12 repelling beads joined by 16 springs

Classical beads a to l move in three dimensions. Each of the springs ab, ak, bc, bf, bj, cd, de, dh, dl, ef, eg, ei, gh, ij, jk, jl has the energy r²/2, and each of the 66 pairs of beads adds 1/r, r being their distance. Springs can cross. Enclose the lowest energy E₀.

Bounds are rounded outwards (lower ones down, upper ones up), the best c down, and energies in other dimensions up. Gaps come from the printed bounds.

For any w > 0, 1/r ≥ m(w) − wr²/2 with m = (3/2)w^(1/3), and equality at w = 1/r³. Giving each pair a weight w leaves Σ m(w) plus a quadratic form in the positions, with the matrix Ω = L − L(w), where L is the springs' graph Laplacian and L(w) that of the weights. So Ω ⪰ 0 proves E₀ ≥ Σ m(w).

Equal weights. The degrees are 2, 4, 2, 4, 4, 2, 2, 2, 2, 4, 2, 2, and det(λ − L) = λ(λ − 2)(λ² − 4λ + 2)(λ² − 6λ + 6)(λ³ − 10λ² + 28λ − 22)². Its lowest nonzero root, 0.5858, must cover the eigenvalue 12w of L(w), so w = 0.04881 (rounded down) and E₀ ≥ 36.18.

Paths. There are 16, 28, 18, 4 pairs at graph distances D = 1, 2, 3, 4. Try w = c/D³. By Cauchy–Schwarz a pair's r² is at most D times the sum of r² along a shortest path, so it loads each spring there by c/D², shared equally among such paths. The loads, divided by c, are
bj de: 1 + 5/4 + 3/9 = 2.5833
bc bf cd dl ef ei ij jl: 1 + 4/4 + (7/2)/9 + 1/16 = 2.4514
ab dh eg jk: 1 + 3/4 + 4/9 + 2/16 = 2.3194
ak gh: 1 + 1/4 + 2/9 = 1.4722
Loads up to 1 keep Ω ⪰ 0, so c ≈ 0.3871. The unrounded c gives m ≈ 1.0932, 0.5466, 0.3644, 0.2733 and E₀ ≥ 40.44. Testing Ω directly allows c = 0.4914, for 43.79.

Free weights. E is convex in the Gram matrix of the beads, so its minimum in 11 dimensions is easy to find, and its unrounded distances give the best w, here rounded down.
pairs | D | r | w | m
ab dh eg jk | 1 | 1.397 | 0.366 | 1.07296
ak gh | 1 | 1.143 | 0.67 | 1.31255
bc bf cd dl ef ei ij jl | 1 | 1.430 | 0.341 | 1.04796
bj de | 1 | 1.407 | 0.359 | 1.06608
ac af ch fg gi hl ik kl | 2 | 2.636 | 0.0545 | 0.56871
aj bk dg eh | 2 | 1.887 | 0.148 | 0.79344
bd be dj ej | 2 | 2.302 | 0.0819 | 0.65141
bi bl ce cj df di el fj | 2 | 2.173 | 0.0974 | 0.69015
cf cl fi il | 2 | 1.904 | 0.144 | 0.78622
ad ae bg bh dk ek gj hj | 3 | 3.583 | 0.0217 | 0.41839
ai al cg ck fh fk gl hi | 3 | 3.021 | 0.0362 | 0.49620
ci fl | 3 | 2.692 | 0.0512 | 0.55699
ag ah gk hk | 4 | 4.924 | 0.00837 | 0.30456
Ω has the diagonal 0.574, 2.043, 0.603, 2.043, 2.043, 0.603, 0.574, 0.574, 0.603, 2.043, 0.574, 0.603, and exact elimination finds only the positive pivots 0.574, 1.34, 0.330, 0.893, 1.81, 0.07, 0.258, 0.01, 0.08, 0.07, 0.004. So E₀ ≥ 46.076. Weights of 14 digits (0.01 s) give 46.108858, and with the best of 150 descents in 3D,
46.108858 ≤ E₀ ≤ 46.108859.

Relative to the upper bound, the gap is 22% with equal weights, 12% with paths, 5.0% with the best c and under 0.0001% with free weights. The relaxed optimum spans 3 dimensions (numerically), with Σx² = 27.9, 5.27, 5.27 along its principal axes. The best energies found in 1D (69.6272) and in 2D (47.9505) obey the same bound.